Bosons with density-assisted hopping on the triangular lattice at filling 1

Each site of the infinite triangular lattice holds any number of bosons, n = b†b. A site has 6 neighbours.
H = −Σ_⟨ij⟩ K_ij + Σ u_i, with K_ij = b_i†b_j + 0.2b_i†(n_i + n_j)b_j + h.c. and u = 6n(n − 1).
Bound e, the lowest energy per site at mean density ⟨n⟩ = 1.

Bounds and percentage ranges are rounded outwards (lower ends down, upper ends up). Gaps and other percentages come from the printed numbers.

Anderson's bound writes H as a sum of overlapping cluster Hamiltonians h, each at least its lowest level. Single bonds need no chemical potential here. Each h conserves N = Σ n, so small N can be diagonalized (levels at or near the minimum are rounded down, to certified floors). For the tail of large N, h is bounded by a sum of one-site floors, since K_ij ≤ κ_i + κ_j with κ = 0.8n + 0.4n².
A bond has h = −K₁₂ + (1/6)(u₁ + u₂). On |1, 1⟩, |2, 0⟩ (symmetrized) it is [0, −2.4; −2.4, 2]. For N = 0…4 the lowest levels are 0, −1, −1.6001, −1.576, −0.97. For whole n the floor is 0.6n² − 1.8n ≥ n − 3.2 on each end, so h ≥ N − 6.4, which is at least −1.4 from N = 5 on. So e ≥ 3 × (−1.6001) ≥ −4.801.

For the star of bonds around a site, let h be 0.54u + 0.39n at the centre, plus the mean of 0.46u + 1.12n − 3K over its 6 neighbours. For N = 0…10 the lowest levels are 0, −0.941, −1.505, −1.917, −2.217, −2.417, −2.519, −2.5198, −2.415, −2.201, −1.877, and none is below −1.446 from there to N = 17. For whole n the floor is 2.04n² − 5.25n ≥ 0.7n − 3.91 on the centre and 0.26n² − (101/150)n ≥ 0.7n − 1.78 on each of 6 tips, so h ≥ 0.7N − 14.59, which is at least −1.99 from N = 18 on. The stars add up to H with u replaced by u + 1.51n, so e ≥ −1.51 − 2.5198 ≥ −4.030.

Trial states bound e from above. The best Gutzwiller product of one-site states that was found has probabilities P(0), P(1), … ≈ 0.241, 0.545, 0.190, 0.023, 0.001, <0.001, … with |⟨b⟩| = 0.94. From its unrounded amplitudes, on-site energy 3.219 and hopping −6.978 give e ≤ −3.759. Products of clusters of 2 sites, holding 1/6 of the bonds, give −3.767. Those of 3 sites, holding 1/3 of the bonds, give −3.777. Those of 4 sites, holding 5/12 of the bonds, give −3.782.

In the table, a cluster's bonds first have equal weights within a class, each with its share of its ends. Then each u, n and bond gets its own weight. The chemical potential is optimized for every entry. Sectors up to the listed N are certified one by one, on symmetric states, which hold the lowest level by Perron–Frobenius. A star's rim is the bonds among its tips. Gaps from the reweighted bounds to −3.782 are relative to T = 6.95, the size of the hopping energy in the cluster product.
clusters | sites | N ≤ | states in the largest sector | e ≥ (equal) | e ≥ (reweighted) | gap | seconds
bonds | 2 | 24 | 13 | −4.801 | −4.801 | 15% | 0.06
triangles | 3 | 8 | 10 | −4.423 | −4.423 | 9.2% | 0.05
two triangles on one bond | 4 | 10 | 91 | −4.252 | −4.246 | 6.7% | 0.1
stars | 7 | 17 | 797 | −4.034 | −4.030 | 3.6% | 0.6
stars with their rims | 7 | 17 | 8925 | −4.054 | −4.030 | 3.6% | 3

Once averaged over the lattice's symmetries, a state has the same ⟨n⟩, ⟨u⟩ and ⟨K⟩ throughout each class, and reweighting exploits that. The optimum of the equally weighted stars with their rims has these uncertified averages:
part | averages | its best share of the class's u or K
α: 1 site of degree 6 | ⟨n⟩ = 1.00, ⟨u⟩ = 2.93 | 0.53
β: 6 sites of degree 3 | ⟨n⟩ = 1.00, ⟨u⟩ = 2.79 | 0.47
6 bonds α–β | ⟨K⟩ = 2.29 | 0.99
6 bonds β–β | ⟨K⟩ = 2.29 | 0.01
After reweighting, ⟨u⟩ = 2.88 on sites and ⟨K⟩ = 2.30 on bonds. Leaving the weights of n, of u or of the bonds unoptimized gives −4.030, −4.054 or −4.053. With all weights free, also making equivalent sites agree on every P(n) up to n = 4 adds nothing visible. At the reweighted optimum (−4.030) the 7-site cluster has N = 7, and P(n) ≈ 0.221, 0.575, 0.186, 0.017, 0.001, <0.001, … on a site of degree 6, against 0.238, 0.549, 0.190, 0.022, 0.001, <0.001, … in the cluster product. Thus −4.030 ≤ e ≤ −3.782, and the Gutzwiller bound is too high by 0.33% to 3.9% of T.

With the hopping scaled by s, using reweighted stars:
s | e ≥ | Gutzwiller e ≤ | its largest |⟨b⟩|
1/4 | −0.148 | 0.000 | 0
1/2 | −0.951 | −0.670 | 0.80
3/4 | −2.371 | −2.089 | 0.90
5/4 | −5.801 | −5.555 | 0.96
As e is concave in s, the true hopping energy at s = 1 is at least (−5.801 + 3.782)/0.25 = −8.076 and at most (−3.782 + 0.951)/0.5 = −5.662.